A two-dimensional donor with Rashba coupling, in a Zeeman field

In effective atomic units, H = ½p² + ½(σ_xp_y − σ_yp_x) − 2σ_z − 1/r, with Pauli matrices σ. Enclose E, the second level with J_z = L_z + σ_z/2 = 1/2, in the 2D continuum.

Bounds are rounded outwards (lower ones down, upper ones up), and each ε up to which W ≥ 0 is proved is rounded down. Gaps and percentages come from the printed numbers.

Without the attraction, H₀ has the lowest band ½p² − √((½p_y)² + (½p_x)² + 2²). At its minimum the spin lies along the field, and the energy is E₀ = −2.

Giving 0.435p² to the attraction puts its second level in this sector, n = 3/2, at −(2/9)/0.87. Then the band of H₀ − 0.435p² starts at −2. Together, E ≥ −2.2555.

To prove E ≥ ε, show that H − ε has at most one negative eigenvalue. For a share t of the kinetic energy, write H − ε = [t(p² + λ²)/2 − 1/r] + W. The bracket is diagonal in the Sturmians, which are Coulomb functions with the common exponent λ and ⟨1/r⟩ = 1. Its entries are tλn − 1, with n = radial nodes + |m| + ½, so only the first few are negative. If W ≥ 0, then W ≥ WP(PWP)⁻¹PW for any projector P (Aronszajn), and with P on a few Sturmians that leaves a finite matrix.

Now P takes all Sturmians with n ≤ N. The upper bound is Rayleigh–Ritz's in the same shells, with its own λ, and both are checked in interval arithmetic.
N | functions | λ | t | lower | upper | gap/binding | seconds, given λ
3/2 | 3 | 0.75 | 0.88 | −2.2497 | −2.222 | 0.11 | 0.009
5/2 | 5 | 0.75 | 0.875 | −2.2468 | −2.2419 | 0.020 | 0.01
9/2 | 9 | 1.2 | 0.339 | −2.24426 | −2.244055 | 8.4e-4 | 0.01
13/2 | 13 | 1.2 | 0.339 | −2.2441322 | −2.2441281 | 1.7e-5 | 0.01
19/2 | 19 | 1.2 | 0.33 | −2.244130266 | −2.244130251 | 6.1e-8 | 0.009
The binding energy obeys 0.244130251 ≤ E₀ − E ≤ 0.244130266, and relative gaps use its lower end. The earlier lower bound falls short of the best upper one by 4.7% (shared kinetic energy).

At N = 13/2 and λ = 1.2, a small t leaves more Sturmians with tλn < 1, and a large t makes W ≥ 0 fail sooner:
t | 1/(tλ) | W ≥ 0 is proved up to ε = | lower
0.03 | 27.8 | −2.0216 | none found
0.08 | 10.4 | −2.0576 | none found
0.2 | 4.17 | −2.1440 | −2.2441395
0.339 | 2.46 | −2.2441 | −2.2441322
0.66 | 1.26 | −2.4752 | −2.476

The best Ritz function's moments (uncertified) are ⟨1/r⟩ ≈ 0.479, ⟨r⟩ ≈ 3.19, ⟨σ_xp_y − σ_yp_x⟩ ≈ −0.0930 and ⟨σ_z⟩ ≈ 0.991. The weights of abs(m) = 0 and 1 are 0.9953 and 0.0047.

Other levels, bounded the same way:
sector | level | lower | upper | level − E ≥ | ≤
J_z = −1/2 | 1 | −2.28166 | −2.28165 | −0.03753 | −0.03751
J_z = 3/2 | 1 | −2.25031 | −2.25028 | −0.00618 | −0.00614
J_z = −3/2 | 1 | −2.09186 | −2.09185 | 0.15227 | 0.15229
J_z = 1/2 | 1 | −4.10948 | −4.10947 | −1.86535 | −1.86533

Varying the Zeeman field:
Zeeman field | E₀ | binding at least | at most
0 | −0.125 | 0.28529 | 0.28530
1 | −1 | 0.26104 | 0.26107
2 | −2 | 0.24413 | 0.24414
4 | −4 | 0.23407 | 0.23408
8 | −8 | 0.22847 | 0.22849